The first gap of a non-separable three-dimensional optical lattice, without searching the zone

An atom in the infinite continuum has H = −(∂x² + ∂y² + 2∂z²) + V, of period 2π in each coordinate, with

V = −1.5 C₁ − C₂ − 1.5 C₃ + 1.5 C₄ − 0.6 C₅
C₁ = cos x
C₂ = cos y
C₃ = cos z
C₄ = cos x cos z
C₅ = cos y cos z

All quantities are dimensionless, and Eₙ(k) is the nth Bloch level. Bound Δ = min E₂(k) − max E₁(k).

Bounds are rounded outwards (lower ones down, upper ones up). Percentages and bounds on Δ come from the printed numbers.

First compare with separable potentials. For factors in [−1, 1], a product falls short of 1 by at most the sum of their shortfalls, and is at most the mean of their squares. Both bounds are exact at the origin:

−1 + cos x + cos z ≤ C₄ ≤ 1/2 + (1/4) cos 2x + (1/4) cos 2z
−1 + cos y + cos z ≤ C₅ ≤ 1/2 + (1/4) cos 2y + (1/4) cos 2z
V ≥ V₋ = −1.8 − cos y − 0.15 cos 2y − 0.15 cos 2z
V ≤ V₊ = 1.35 − 1.5 cos x + 0.375 cos 2x − 1.6 cos y − 2.1 cos z + 0.375 cos 2z

Their bands are sums of one-dimensional bands, whose edges are periodic or antiperiodic levels. Leaving out the constants:

axis | V₋: band 1 starts above | V₋: band 2 starts above | V₊: band 1 ends below
x | 0.000 | 0.250 | −0.610
y | −0.409 | 0.630 | −0.768
z | −0.002 | 0.498 | −0.693

So E₁ ≤ 1.35 − 0.61 − 0.768 − 0.693 = −0.721 and, exciting along x, E₂ ≥ −1.8 + 0.25 − 0.409 − 0.002 = −1.961. These bounds overlap, so they don't decide whether there is a gap.

Next put walls at x, y, z = ±π. Every Bloch state is allowed by free (Neumann) walls, and every state within hard (Dirichlet) walls obeys any Bloch condition. So at all k, E₂ is at least the second free level N₂, and E₁ at most the first hard level D₁. The box's states separate by parity. Term by term V ≥ −(1.5×1 + 1×1 + 1.5×1 + 1.5×1 + 0.6×1) = −6.1, and subdividing the cell proves V ≥ v = −3.11.

The factor cosⁿ(x/2) vanishes on the walls, and has ⟨−∂x²⟩ = n²/(8n − 4) and ⟨cos hx⟩ = n!²/[(n − h)!(n + h)!]. The product with n = 2, 2 and 1 has kinetic energy 1/3 + 1/3 + 1/2, and ⟨C₁⟩ = 2/3, ⟨C₂⟩ = 2/3, ⟨C₃⟩ = 1/2, ⟨C₄⟩ = 1/3 and ⟨C₅⟩ = 1/3. So D₁ ≤ −0.950.

N₂ is the least of the second all-even free level and the other parities' lowest ones.

In large bases of sines and cosines, Ritz's method and a Schur complement, with V ≥ −3.11 on the omitted functions, give:

walls | first function | its energy | lowest level | second level
free | 1 | 0 | [−1.328, −1.327] | [−0.080, −0.079]
free | sin(z/2) | 1.25 | [−0.265, −0.264] | –
free | sin(y/2) | 0.75 | [−0.216, −0.215] | –
free | sin(x/2) | 1 | [−0.61108, −0.61107] | –
free | sin(y/2) sin(z/2) | 1.85 | [0.502, 0.503] | –
free | sin(x/2) sin(z/2) | 2.625 | [1.345, 1.346] | –
free | sin(x/2) sin(y/2) | 1.75 | [0.630, 0.631] | –
free | sin(x/2) sin(y/2) sin(z/2) | 3.225 | [2.187, 2.188] | –
hard | cos(x/2) cos(y/2) cos(z/2) | −0.775 | [−1.05225, −1.05224] | –

So N₂ ≥ −0.61108, from the sin(x/2) level, D₁ ≤ −1.05224, and Δ ≥ 0.44116. Conversely, E₂ ≤ −0.61107 at k = (1/2, 0, 0) and E₁ ≥ −1.05225 at (1/2, 1/2, 1/2), so Δ ≤ 0.44118. Reflected in the walls, a box's states are Bloch states, and here the walls lose nothing within the precision. Smaller bases, with at least one function for each level, fall short of that upper bound on Δ as follows.

kinetic energy up to | free functions | N₂ ≥ | D₁ ≤ | Δ ≥ | relative shortfall | time
1 | 10 | −2.42 | −0.77 | −1.65 | 474% | 49 ms
2.5 | 26 | −1.53 | −0.77 | −0.76 | 272% | 75 ms
5 | 59 | −0.661 | −1.033 | 0.372 | 16% | 30 ms
10 | 138 | −0.6119 | −1.0509 | 0.4390 | 0.49% | 39 ms
20 | 343 | −0.61109 | −1.05224 | 0.44115 | 0.0068% | 56 ms

Moving one pair of walls to 0 and 2π gives N₂ ≥ −1.271 and D₁ ≤ −0.544 for x; N₂ ≥ −1.307 and D₁ ≤ 0.162 for y; N₂ ≥ −1.152 and D₁ ≤ −0.205 for z. Each of these fails to separate the bands.